Consistent marginals for the spin-1 Heisenberg chain with single-ion anisotropy and a field along z

Each site n ∈ ℤ has a spin Sₙ of length 1 (ħ = 1), and

H = Σₙ [Sₙ·Sₙ₊₁ − 0.25 (Sᶻₙ)² − Sᶻₙ].

Bound the ground-state energy per site, e, by requiring a cluster's density matrix to look translation invariant.

Gaps and percentages come from the printed, rounded numbers, unless stated otherwise.

On S₁S₂S₃, sharing each term equally among its copies gives

K = (1/2) (S₁·S₂ + S₂·S₃) − (1/12) [(Sᶻ₁)² + (Sᶻ₂)² + (Sᶻ₃)²] − (1/3) (Sᶻ₁ + Sᶻ₂ + Sᶻ₃),

whose translates add up to H. The lowest sectors of K begin at −1.360 for total Sᶻ = −1 (6 states), −1.625 for 0 (7) and −2.0271 for 1 (6). So e ≥ −2.028 (bounds are verified and rounded outwards). Averaged over translations, the true state has the same reduced density matrix (marginal) on S₁S₂ and S₂S₃, and minimizing ⟨K⟩ under that condition raises the bound to −1.722. To see what matters, each row below requires one more operator to have the same mean on all its copies in the cluster. Each was picked for its gain and simplicity, from up to 13 tried at that step. Any last rows that gained almost nothing are left out.

operator | copies' means in the previous optimal density matrix | e ≥ | part of the full gain so far | lost if only this row is dropped (from unrounded values)
Sᶻₙ | 0.79, −0.58, 0.79 | −1.755 | 89% | 0.7%
(Sᶻₙ)² | 0.735, 0.697, 0.735 | −1.753 | 90% | 4%
Sᶻₙ(Sᶻₙ₊₁)² | 0.053, 0.021 | −1.748 | 92% | 1%
(Sᶻₙ)²Sᶻₙ₊₁ | 0.023, 0.058 | −1.743 | 93% | 1%

The multipliers of these conditions add terms that cancel between translates. Rounded, they give the certificate

K′ = 0.5 S₁·S₂ + 0.5 S₂·S₃ + 0.1 (Sᶻ₁)² − 0.45 (Sᶻ₂)² + 0.1 (Sᶻ₃)² − 0.4 Sᶻ₁ − 0.2 Sᶻ₂ − 0.4 Sᶻ₃ + 0.2 Sᶻ₁(Sᶻ₂)² − 0.2 Sᶻ₂(Sᶻ₃)² − 0.2 (Sᶻ₁)²Sᶻ₂ + 0.2 (Sᶻ₂)²Sᶻ₃.

On |1, 1, −1⟩, |1, 0, 0⟩, |1, −1, 1⟩, |0, 1, 0⟩, |0, 0, 1⟩, |−1, 1, 1⟩ the matrix is [[−0.85, 0.5, 0, 0, 0, 0], [0.5, −0.3, 0.5, 0.5, 0, 0], [0, 0.5, −1.05, 0, 0.5, 0], [0, 0.5, 0, −0.65, 0.5, 0], [0, 0, 0.5, 0.5, −0.3, 0.5], [0, 0, 0, 0, 0.5, −0.85]]. The lowest sectors of K′ begin at −1.732 for total Sᶻ = −1, −1.732 for 0 and −1.749 for 1. So e ≥ −1.749. The last row's −1.743 uses the multipliers before rounding, and the full −1.722 uses all the conditions, in separate certificates.

Matrix-product states of bond dimension χ give e ≤ −1.572 (χ = 2), −1.596 (χ = 4), −1.608 (χ = 8) and −1.609 (χ = 16 to 32). The best product state found has −1.262, so the correlation energy is about 0.347. The table's three lower bounds impose no condition, equal means for the terms of H, and equal marginals. The gap from the third to −1.609 is given relative to the correlation energy.

cluster | states | no condition | terms of H | marginals | gap | time
S₁S₂ | 9 | −2.172 | −2.172 | −2.172 | 162% | 0.3 s
S₁S₂S₃ | 27 | −2.028 | −1.753 | −1.722 | 33% | 0.04 s
S₁…S₄ | 81 | −1.779 | −1.697 | −1.674 | 19% | 0.06 s
S₁…S₅ | 243 | −1.844 | −1.667 | −1.651 | 12% | 0.2 s

Hence −1.651 ≤ e ≤ −1.609. The lower bound comes from the marginals on S₁…S₅, by a separate certificate that is not printed. On S₁…S₅, operators outside H close 28% of the gap left at −1.667.

uncertified mean | optimum on 3 spins | on 5 | trial state
Sₙ·Sₙ₊₁ | −1.417 | −1.292 | −1.311
(Sᶻₙ)² | 0.668 | 0.633 | 0.650
Sᶻₙ | 0.138 | 0.200 | 0.136
Sᶻₙ(Sᶻₙ₊₁)² | 0.055 | 0.074 | 0.043
(Sᶻₙ)²Sᶻₙ₊₁ | 0.055 | 0.074 | 0.043

The optimum has entropy 1.39 bits on S₁S₂S₃ but 1.85 on S₁S₂, a drop that no translation-invariant state can have. On S₁…S₅ the drop is 1.5 bits.

With coefficient g on O = Sᶻₙ, equal marginals within S₁…S₅ and freshly optimized trial states with χ ≤ 16 give:

g | e ≥ | e ≤ | product state | gap | ⟨O⟩ at the optimum | in the trial state
−0.25 | −1.613 | −1.577 | −1.250 | 11% | 0.000 | 0.000
−0.5 | −1.613 | −1.577 | −1.250 | 11% | 0.002 | 0.000
−1 | −1.651 | −1.609 | −1.262 | 12% | 0.200 | 0.136
−1.5 | −1.751 | −1.707 | −1.428 | 16% | 0.200 | 0.258
−2 | −1.907 | −1.868 | −1.660 | 19% | 0.400 | 0.387